Two bosons on a ring with two barriers

Two bosons (ħ = m = 1) move in the continuum on a ring of circumference 8, with −4 ≤ x ≤ 4, in the potential v(x) = 2χ[−2.5, −1.5] + 0.5χ[1.5, 2.5], where χ is 1 on its interval and 0 elsewhere. They have the softened dipolar repulsion w(r) = 1/(r² + 0.5625)^(3/2) along the chord r = (8/π)|sin(πΔx/8)|. E is the lowest level without flux. What does a flux Φ of half a quantum do?

Bounds, including those on w and one-particle levels, are rounded outwards (lower ones down, upper ones up). Tabulated gaps come from the printed numbers.

The lowest one-particle levels are:
Φ | orbital | free wavenumber | energy to first order in v | certified at least
0 | 1 | 0 | 0 + 0.312 | 0.161
0 | 2, 3 | ±(1/4)π | 0.308 + 0.313 ± 0.281 | 0.333, 0.740
0 | 4, 5 | ±(1/2)π | 1.234 + 0.313 ± 0.199 | 1.328, 1.786
½ | 1, 2 | ±(1/8)π | 0.077 + 0.313 ± 0.183 | 0.181, 0.288
Dropping w gives E ≥ 2 × 0.161 = 0.322, and w ≥ w(8/π) ≥ 0.053 raises that to 0.375.

A preliminary trial state gives E ≤ 0.55. Bazley's inequality w ≥ P[P(w + c)⁻¹P]⁻¹P − c holds for any projection P and shift c > 0. If P keeps the orbital products with energy under the cutoff 0.55 + c, all others stay at or above 0.55, and a finite matrix gives the bound. For the orbitals (1,1) alone, ⟨w⟩ ≈ 0.536 would become 1/3.576 − 0.1 ≈ 0.180 at c = 0.1. The cutoff 0.65 keeps (1,1) and (1,2), where 1/(w + 0.1) ≈ [[3.576, 0], [0, 1.912]]. From unrounded entries and orbital energies, H becomes [[0.5026, 0], [0, 0.9182]], which gives 0.502. The best trial state's main configurations in the first eight orbitals have these uncertified weights.
orbitals | energy | in that matrix's lowest state | in the best trial state
(1,1) | 2 × 0.161 = 0.322 | 1.0000 | 0.7186
(2,2) | 2 × 0.333 = 0.666 | left out | 0.2519
(1,3) | 0.161 + 0.740 = 0.901 | left out | 0.0201
(3,3) | 2 × 0.740 = 1.480 | left out | 0.0079
(2,4) | 0.333 + 1.328 = 1.661 | left out | 0.0008
(4,4) | 2 × 1.328 = 2.656 | left out | 0.0003
all others | – | under 0.0005 | 0.0004

Rayleigh–Ritz gives upper bounds, and gaps are relative to w's effect, 0.227.
c | cutoff | states | lower | upper | gap | time
0.1 | 0.65 | 2 | 0.50 | 0.86 | 159% | 20 ms
1 | 1.55 | 7 | 0.5461 | 0.5523 | 2.7% | 20 ms
3 | 3.55 | 17 | 0.5485 | 0.5498 | 0.57% | 20 ms
10 | 10.55 | 53 | 0.548765 | 0.548819 | 0.024% | 20 ms
30 | 30.55 | 155 | 0.548772 | 0.548794 | 0.0097% | 40 ms
At the fixed cutoff 10.55, c = 0.5 gives 0.548516, c = 5 gives 0.548737, c = 10 gives 0.548765 and c = 11 gives only the omitted states' 10.55 − 11 = −0.45. Altogether 0.548772 ≤ E ≤ 0.548794. Even without w, the enclosures of the orbital energies would leave a gap of 1.9×10⁻⁵.

The same method encloses the other state.
state | bound without w | main orbitals and weight | lower | upper | minus E
lowest level at Φ = ½ | 0.362 | (1,1), 62% | 0.574615 | 0.574633 | [0.025821, 0.025861]
The flux raises the ground state by between 0.025821 and 0.025861.

Other repulsions give:
w | ground state at Φ = 0 | at Φ = ½ | shift
0.1/(r² + 0.5625)^(3/2) | [0.37033, 0.37036] | [0.41155, 0.41157] | [0.04119, 0.04124]
0.25/(r² + 0.5625)^(3/2) | [0.42212, 0.42215] | [0.46076, 0.46079] | [0.03861, 0.03867]
0.5/(r² + 0.5625)^(3/2) | [0.47856, 0.47860] | [0.51105, 0.51107] | [0.03245, 0.03251]
1.5/(r² + 0.5625)^(3/2) | [0.60078, 0.60081] | [0.62377, 0.62379] | [0.02296, 0.02301]